The order of 2 forms of FGeH, by two-sided energy bounds

A. HGeF lies in the yz plane, with z pointing from Ge to F and H on the +y side. It has Ge–H = 1.62 Å, Ge–F = 1.77 Å and ∠HGeF = 95°. Its state is the lowest ¹A′ in Cs, from 12a′² 13a′² 14a′² 5a″² 15a′² 16a′².
B. HGeF lies in the yz plane, with z pointing from Ge to F and H on the +y side. It has Ge–H = 1.58 Å, Ge–F = 1.76 Å and ∠HGeF = 113°. Its state is the lowest ³A″ in Cs, from 12a′² 13a′² 14a′² 5a″² 15a′² 16a′¹ 6a″¹.

At each geometry Ĥ is the Coulomb Hamiltonian of 12 electrons (30 more are frozen) in 9 orbitals: the highest occupied orbitals of restricted Hartree–Fock in cc-pVTZ, and the virtual combinations that complete the STO-3G space by largest overlap. Its rounded integrals define a finite-basis problem, not the continuum one. Bound the energy differences, in mEh, from k Lanczos steps on each Hartree–Fock (HF) determinant. Bounds are rounded outwards. Widths are taken from the printed bounds; other table entries, intermediate steps and diagnostics use unrounded values.

As exceptions, Ritz differences, bounds on differences and percentages based on them come from bounds that are already rounded. The percentage after “at least” is rounded down.

Count each spectrum from its own HF energy (−2175.470 Eh for A), so that the first Lanczos element is a₁ = 0. Later diagonal elements are a_k, and off-diagonal ones b_k. β is the second level rounded down, proved by an untimed Cholesky factorization of the whole matrix with its lowest state lifted. Percentages are the largest uncertified weights of excitations.
form | HF energy | states | second level | β | largest part of b₁² | b₁ | a₂ | b₂
A | 0 | 1316 | 62% 5a″ → 6a″ | 306 | 8.9% 16a′² → 18a′² | 229.58 | 1479.00 | 817.46
B | 47.97692 | 1722 | 82% 15a′ → 16a′ | 190 | 12% 13a′² → 17a′² | 198.82 | 1543.84 | 777.28

The lowest Ritz value U is an upper bound, and Temple's U − σ²/(β − U) a lower one. Lehmann's, the best from the same moments, is the lowest level after adding the diagonal element that makes β an eigenvalue. Take k = 2. For A, U = 1479.00/2 − √(1479.00²/4 + 229.58²) ≈ −34.82, with the residual σ = 817.46×34.82/√(229.58² + 34.82²) = 122.58, so Temple gives −34.82 − 122.58²/340.82 ≈ −79. Lehmann's extra element is 306 + 817.46²/(1479.00 − 306 + 229.58²/306) = 802.7, which gives −67.7. For B, U = 1543.84/2 − √(1543.84²/4 + 198.82²) ≈ −25.19, with the residual σ = 777.28×25.19/√(198.82² + 25.19²) = 97.70, so Temple gives −25.19 − 97.70²/215.19 ≈ −69.6. Lehmann's extra element is 190 + 777.28²/(1543.84 − 190 + 198.82²/190) = 576.8, which gives −60.3.

To enclose the difference between B and A (uncertified, 61.10), start from that of the HF energies, add a bound on the first one's correlation energy, and subtract the opposite bound on the second's. The correlation energies shown use Lehmann's bound:
k | ms | correlation, A | correlation, B | Ritz difference (no bound) | Temple | Lehmann | width/difference
1 | 6 | [−172.3, 0] | [−208.1, 0] | 48.0 | [−160.2, 220.3] | [−160.2, 220.3] | 6.2
2 | 12 | [−67.7, −34.8] | [−60.3, −25.1] | 57.7 | [13.1, 101.8] | [22.4, 90.6] | 1.1
3 | 20 | [−50.8, −41.2] | [−38.3, −29.4] | 59.78 | [47.3, 74.9] | [50.8, 69.4] | 0.30
4 | 27 | [−46.8, −42.8] | [−33.8, −30.3] | 60.48 | [54.2, 68.2] | [56.9, 64.5] | 0.12
6 | 39 | [−44.93, −43.97] | [−31.83, −31.00] | 60.95 | [59.03, 63.61] | [60.11, 61.91] | 0.029
8 | 54 | [−44.51, −44.26] | [−31.41, −31.16] | 61.08 | [60.36, 61.88] | [60.82, 61.33] | 0.0083
10 | 67 | [−44.431, −44.365] | [−31.318, −31.235] | 61.11 | [60.780, 61.338] | [61.023, 61.173] | 0.0025

Against the uncertified −44.41 and −31.28, the printed upper bounds at k = 4 are off by 1.61 and 0.98, which cancel to 0.63 in their difference. In the enclosure they add, along with Lehmann's 2.39 and 2.52, to 7.5 before its own rounding. The first row to prove that B lies above A is k = 2. Correlation within this space raises the difference by at least 27%.

form | largest weights (uncertified) | correlation, k = 10 | above A | kJ/mol | CCSD(T), kJ/mol
A | 95% RHF | [−44.431, −44.365] | 0 | 0 | 0
B | 97% ROHF | [−31.318, −31.235] | [61.023, 61.173] | [160.21, 160.61] | 179.9

No other symmetry of the same spin in this space falls below these bounds. The last column, uncertified, correlates the valence electrons in all of cc-pVTZ. It puts B 12% above the middle of its interval, an effect of the small space that the bounds do not cover.